TM gap above band 2 of a rectangular photonic crystal of round rods, with plane group pg

Light in the plane of an infinite crystal obeys −∇²E = (2πν)² εE, for the field perpendicular to the plane, where ν is 1 over the vacuum wavelength. The cell is spanned by perpendicular vectors of lengths 1 and 1.25. With centres in fractional coordinates, ε = 9 in discs of radius 0.16 centred at (0.2, 0.35) and (0.8, 0.85); ε = 9 in discs of radius 0.12 centred at (1/4, 3/4) and (3/4, 1/4); and ε = 1 elsewhere. Bound max ν₂(k) and min ν₃(k) over the Brillouin zone.

Bounds, including that on |k|, are rounded outwards (lower ones down, upper ones up). So are the percentages that bound gap/midgap, which come from the printed bounds on ν.

Wave vectors are listed in the reciprocal basis, so exp(2πi G·r) is periodic for integers G = (h, j), and |G|² = h² + 0.64j². The discs fill f = 2×π×0.16²/1.25 ≈ 0.12868 and 2×π×0.12²/1.25 ≈ 0.07238 of the cell. So ε has mean 2.608 and Fourier coefficients 8 × Σ f F S, where F = 2J₁(x)/x at x = 2π|G| × radius, and S is the mean of exp(−2πi G·r) over the centres. These are the first few, with each entry calculated from unrounded values:

G | G² | x | F | S | coefficient
(0, 1) | 0.64 | 0.80, 0.60 | 0.921, 0.955 | 0, 0 | 0
(1, 0) | 1 | 1.01, 0.75 | 0.879, 0.931 | 0.309, 0 | 0.280
(1, 1) | 1.64 | 1.29, 0.97 | 0.807, 0.888 | −0.769 + 0.559i, 1 | −0.125 + 0.464i
(0, 2) | 2.56 | 1.61, 1.21 | 0.710, 0.829 | −0.309 + 0.951i, −1 | −0.706 + 0.695i
(1, 2) | 3.56 | 1.90, 1.42 | 0.613, 0.767 | −0.095 + 0.294i, 0 | −0.060 + 0.185i
(2, 0) | 4 | 2.01, 1.51 | 0.573, 0.741 | −0.809, −1 | −0.907
(2, 1) | 4.64 | 2.17, 1.62 | 0.518, 0.705 | −0.476 + 0.345i, 0 | −0.253 + 0.184i

Write [g] for a function's matrix in the kept plane waves. Ritz's method, with [ε], gives upper bounds. By Cauchy–Schwarz, multiplication by a positive g is at least the operator that is [1/g]⁻¹ on those waves and 0 on the rest. Apply that to g = c − ε, with a constant c > 9. The omitted waves then decouple and see ε = c. So replacing [ε] by c − [1/g]⁻¹ gives lower bounds, so long as each omitted wave has |k + G|² ≥ cν².

Symmetry and time reversal leave 1/4 of the zone, a quadrilateral with corners Γ = (0, 0), Y = (0, 1/2), X = (1/2, 0) and S = (1/2, 1/2). There |k| ≤ 0.640313, so c = (least omitted |G| − 0.640313)²/0.54², rounded down, serves up to ν = 0.54. Where a coarse search puts the edges:

waves | next G² | c | ν₂ at (1/8, 0) | ν₃ at (1/2, 3/8) | time
15 | 4 | 6.34 | ≤ 0.403, no lower bound | ≤ 0.419, no lower bound | 5 ms
47 | 11.56 | 26.1 | [0.3834, 0.3904] | [0.396, 0.408] | 16 ms
133 | 35.24 | 96.1 | [0.3889, 0.3900] | [0.4041, 0.4057] | 0.1 s
353 | 89.96 | 268 | [0.38965, 0.38987] | [0.40517, 0.40547] | 1.1 s

With 353 waves, the symmetry points and corners have:

k | vacuum ν² | ν₂ | ν₃
Γ | 0, 16/25 (×2) | [0.388, 0.389] | [0.471, 0.472]
Y | 4/25 (×2), 29/25 (×4) | [0.239, 0.240] | [0.504, 0.505]
X | 1/4 (×2), 0.89 (×4) | [0.308, 0.309] | [0.446, 0.447]
S | 0.41 (×4) | [0.337, 0.339] | [0.407, 0.408]

The quadratic form is convex in k. So on a triangle, the top Ritz value in the centre's two lowest states is greatest at a corner, and bounds ν₂ from above. Five triangles give ν₂ ≤ 0.4248:

corners | its ν there
Γ, (0, 1/4), (1/4, 1/4) | 0.4104, 0.3448, 0.3620
Γ, X, (1/4, 1/4) | 0.4248, 0.3903, 0.3766
(0, 1/4), Y, (1/4, 1/4) | 0.3416, 0.2488, 0.3663
(1/4, 1/4), Y, S | 0.3662, 0.2506, 0.3733
(1/4, 1/4), X, S | 0.4031, 0.3311, 0.3737

For ν₃, take the lower-bound form, replace it by its tangent in k at the centre, and add a large penalty, of rank two, on its own two lowest states there. The least eigenvalue is then at most ν₃², and concave in k, so it's least at a corner. Five triangles give ν₃ ≥ 0.3626:

corners | its ν there
Γ, Y, (1/4, 1/4) | 0.4493, 0.4914, 0.4322
Γ, X, (1/4, 1/4) | 0.4432, 0.3701, 0.4277
(1/4, 1/4), Y, (1/4, 1/2) | 0.4317, 0.4972, 0.4627
(1/4, 1/4), (1/4, 1/2), S | 0.4340, 0.4597, 0.3753
(1/4, 1/4), X, S | 0.4008, 0.4249, 0.3626

Now bisect the worst cell repeatedly, each half keeping its parent's bound if that is better.

triangles | max ν₂ ≤ | min ν₃ ≥ | gap/midgap ≥ | time
2 + 2 | 0.4672 | 0.3254 | not proved | 0.8 s
5 + 5 | 0.4248 | 0.3626 | not proved | 2.4 s
20 + 20 | 0.3936 | 0.4003 | 1.6% | 10 s
80 + 80 | 0.3905 | 0.4026 | 3.0% | 43 s

So 0.3905 < ν < 0.4026 has no TM mode. Conversely ν₂ ≥ 0.3902 at (11/64, 0) and ν₃ ≤ 0.4031 at (1/2, 27/64), which encloses both edges and limits the ratio to 3.3%. Before rounding, the cutoff's uncertainty in those two levels makes up 91% of the enclosures' combined width. Those two Ritz states hold 90% and 75% of their electric energy where ε = 9.

TE modes fill this gap: band 2 runs from below 0.337 at Y to above 0.539 at Γ.

With 147 waves and other sizes:

radius | max ν₂ | min ν₃
0.145, 0.105 | [0.410, 0.413] | [0.430, 0.433]
0.155, 0.115 | [0.395, 0.398] | [0.410, 0.413]
0.165, 0.125 | [0.382, 0.385] | [0.392, 0.395]
0.175, 0.135 | [0.370, 0.372] | [0.375, 0.378]